Weighted cluster bounds for the spinless t–V model on the face-centred cubic lattice at n = 1/2

Spinless fermions move on an infinite three-dimensional lattice. The bond vectors, in the lattice basis, are (1,0,0), (0,1,0), (0,0,1), (1,0,−1), (1,−1,0), (0,1,−1). Each site has twelve bonds.

  H = Σ_bonds [−t T_ij + V q_i q_j],

with T_ij = c†_i c_j + h.c. and q_i = n_i − ½. Here t = 1 and V = 2. There are n = 1/2 fermions per site, and e is the ground-state energy per site. How well do clusters of 2 to 14 sites bound e from below?

Bounds are rounded outwards (lower ones down, upper ones up), and a tiny safety margin can shift even round values. Unless stated otherwise, gaps and percentages come from the printed numbers.

Single bonds. First write H as a sum of two-site operators h.
  6 per cell: h = −T_12 + 2 q_1 q_2. With N = 0 to 2 fermions the lowest levels are 0.5, −1.5 and 0.5.
A bond holds N = 1 on average, and that level lies on the levels' lower convex hull, so e ≥ 6 × [−1.5] = −9.0000.

Upper bounds come from trial states. Uncorrelated sites, filled at random, have energy 0. A Hartree–Fock state in a doubled cell (densities that differ by up to 0.67 on equivalent sites) gives e ≤ −1.4915. Separate rods holding 11/18 of the bonds, in matrix-product states of bond dimension 50, give e ≤ −1.2174. A gap is the distance from a lower bound to −1.4915, relative to the energy 1.4915 gained over the uncorrelated sites.

Anderson's clusters. Averaging a ground state over the lattice's symmetries keeps its energy and gives equivalent terms equal means. So if a cluster operator h has the same total coefficient, for each type of term, as one cell of H − μ Σ q_i, then e = ⟨h⟩, which is at least the lowest level λ of h over all sectors of particle number. Each bound has its own best μ, and a cluster's means refer to a mixture of the lowest states of h with the right density. The table gives the lower bound on e when each total is shared equally, and when the shares are optimized. Sites are named by position, so 100 is the site at (1,0,0).
row | sites | shape | bonds | largest sector | equal weights | optimized | gap | seconds
(a) | 000 001 010 | triangle | 3 | 3 | −4.0001 | −4.0001 | 168% | <0.1
(b) | 000 001 010 100 | complete graph | 6 | 6 | −3.0001 | −3.0001 | 101% | <0.1
(c) | 010 011 100 101 110 | four triangles | 8 | 10 | −3.1397 | −2.9206 | 96% | <0.1
(d) | 001 002 010 011 101 | five triangles | 8 | 10 | −3.1835 | −2.8323 | 90% | <0.1
(e) | 001 010 011 100 101 110 | eight triangles | 12 | 20 | −2.7321 | −2.7321 | 83% | <0.1
(f) | 011 012 021 101 110 111 | eight triangles | 11 | 20 | −2.9065 | −2.6018 | 74% | <0.1
(g) | 001 002 010 011 100 101 110 | eleven triangles | 15 | 35 | −2.6954 | −2.5519 | 71% | 0.1
(h) | 011 012 020 021 101 110 111 | ten triangles | 14 | 35 | −2.8639 | −2.5647 | 72% | 0.2
(i) | 002 003 011 012 101 102 110 111 | 14 triangles | 18 | 70 | −2.6772 | −2.4887 | 67% | 0.1
(j) | 010 011 012 020 021 101 110 111 | 13 triangles | 17 | 70 | −2.8220 | −2.4642 | 65% | 0.2
(k) | 000 001 002 010 011 020 100 101 110 | 17 triangles | 21 | 126 | −2.6603 | −2.4616 | 65% | 0.2
(l) | 011 012 021 101 102 110 111 112 201 | 16 triangles | 20 | 126 | −2.6870 | −2.3904 | 60% | 0.2
(m) | 001 002 010 011 012 100 101 102 110 111 | 20 triangles | 25 | 252 | −2.5601 | −2.3403 | 57% | 0.5
(n) | 011 012 021 101 102 110 111 112 120 201 | 18 triangles | 23 | 252 | −2.7882 | −2.3602 | 58% | 1
(o) | 001 002 010 011 012 020 021 100 101 102 110 111 | 27 triangles | 32 | 924 | −2.4602 | −2.2194 | 49% | 3
(p) | 011 012 021 101 102 110 111 112 120 121 201 210 | 26 triangles | 31 | 924 | −2.6068 | −2.1935 | 47% | 2
(q) | 011 012 020 021 101 102 110 111 112 120 121 201 210 211 | 36 triangles | 40 | 3432 | −2.3874 | −2.0890 | 40% | 6
With equal weights (c), (d), (h), (j), (l), (n) and (p) each lose to some smaller cluster. Optimized, (m) with 10 sites beats every equal-weight row. At equal size, optimized (f) beats (e), (j) beats (i), (l) beats (k) and (p) beats (o) despite having fewer bonds.

Number the sites as listed, from 1. Row (c) has bonds 12 13 15 24 25 34 35 45. Its optimized weights, at μ = 1.75, round to
  h = −3.24(T_12 + T_13 + T_24 + T_34)/4 − 2.76(T_15 + T_25 + T_35 + T_45)/4 + 4.82(q_1 q_2 + q_1 q_3 + q_2 q_4 + q_3 q_4)/4 + 7.18(q_1 q_5 + q_2 q_5 + q_3 q_5 + q_4 q_5)/4 − 0.63(q_1 + q_2 + q_3 + q_4)/4 − 1.12 q_5.
With 0, 1, 2, … fermions the lowest levels are about 3.87, −1.86, −2.920, −2.922, −1.44, 2.12. The proved minimum gives e ≥ −2.9224. A separate certificate, not shown, has less rounded coefficients, and its own minimum over all particle numbers gives −2.9206.

Row (d) has bonds 12 13 14 15 24 25 34 45. Its optimized weights, at μ = 3.75, round to
  h = −3.47(T_12 + T_15 + T_24 + T_45)/4 − 0.87(T_13 + T_34)/2 − 0.85 T_14 − 0.81 T_25 + 5.88(q_1 q_2 + q_1 q_5 + q_2 q_4 + q_4 q_5)/4 + 1.95(q_1 q_3 + q_3 q_4)/2 + 2.74 q_1 q_4 + 1.43 q_2 q_5 − 2.15(q_1 + q_4)/2 − 1.34(q_2 + q_5)/2 − 0.26 q_3.
The levels are about 4.87, −1.54, −2.835, −2.835, −1.98, 1.12. The proved minimum gives e ≥ −2.8353. A separate certificate with less rounded coefficients gives −2.8323.

Row (f) has bonds 12 13 14 15 16 23 26 36 45 46 56. Its optimized weights, at μ = 1.69, round to
  h = −4.48(T_12 + T_13 + T_14 + T_15 + T_26 + T_36 + T_46 + T_56)/8 − 0.85 T_16 − 0.67(T_23 + T_45)/2 + 8.3(q_1 q_2 + q_1 q_3 + q_1 q_4 + q_1 q_5 + q_2 q_6 + q_3 q_6 + q_4 q_6 + q_5 q_6)/8 + 2.74 q_1 q_6 + 0.96(q_2 q_3 + q_4 q_5)/2 − 1.3(q_1 + q_6)/2 − 0.39(q_2 + q_3 + q_4 + q_5)/4.
The levels are about 3.84, −1.75, −2.601, −2.605, −2.609, −1.49, 2.15. The proved minimum gives e ≥ −2.6086. A separate certificate with less rounded coefficients gives −2.6018.

Row (l) has bonds 12 13 14 16 17 23 25 27 28 37 45 46 47 49 57 58 59 67 78 79. In its certificate, at μ = 2.36, h is the sum over rows of the coefficient times the average of the operators.
operators | equal share | mean at equal shares (uncertified) | optimized coefficient, rounded
T_ij, total −6:
  T_12, T_14, T_25, T_45 | 1/5 | 0.36 | −1.15
  T_13, T_16, T_23, T_28, T_46, T_49, T_58, T_59 | 2/5 | 0.43 | −1.55
  T_17, T_27, T_47, T_57 | 1/5 | 0.18 | −1.9
  T_37, T_67, T_78, T_79 | 1/5 | 0.36 | −1.4
q_i q_j, total 12:
  q_1 q_2, q_1 q_4, q_2 q_5, q_4 q_5 | 1/5 | −0.04 | 1.38
  q_1 q_3, q_1 q_6, q_2 q_3, q_2 q_8, q_4 q_6, q_4 q_9, q_5 q_8, q_5 q_9 | 2/5 | −0.07 | 2.04
  q_1 q_7, q_2 q_7, q_4 q_7, q_5 q_7 | 1/5 | 0.01 | 5.31
  q_3 q_7, q_6 q_7, q_7 q_8, q_7 q_9 | 1/5 | −0.07 | 3.27
q_i, total −2.36:
  q_1, q_2, q_4, q_5 | 4/9 | −0.09 | −1.19
  q_3, q_6, q_8, q_9 | 4/9 | 0.14 | −0.34
  q_7 | 1/9 | −0.22 | −0.83
The levels are about 4.18, −1.34, −1.94, −2.34, −2.390, −2.391, −2.391, −2.350, −2.01, 1.82. The proved minimum gives e ≥ −2.3913. A separate certificate with less rounded coefficients gives −2.3904. Equal weights let ⟨q_3⟩ exceed ⟨q_7⟩ by 0.36, and the optimum brings both to about 0.00.

Reweighting (l) gains 0.2966, or 25% of its gap at equal weights. By the unrounded bounds of separate runs, reweighting only q_i q_j gives 54% of that gain, only T_ij gives 42% and only q_i gives 13%. Reweighting all but q_i q_j gives 76%, all but T_ij gives 65% and all but q_i gives 76%.

The gap 0.8989 of (l) splits among the terms of H by the difference of their uncertified means:
term | coefficient per site | mean in the bound | in the best trial state | part of the gap
T_ij | −6 | 0.31988 | 0.15782 | 0.9724
q_i q_j | 12 | −0.03926 | −0.04539 | −0.0736
These approximate parts add up to 0.8988.

Result: −2.0890 ≤ e ≤ −1.4915, a gap of 40%. The lower bound comes from row (q), by a separate certificate that is not shown.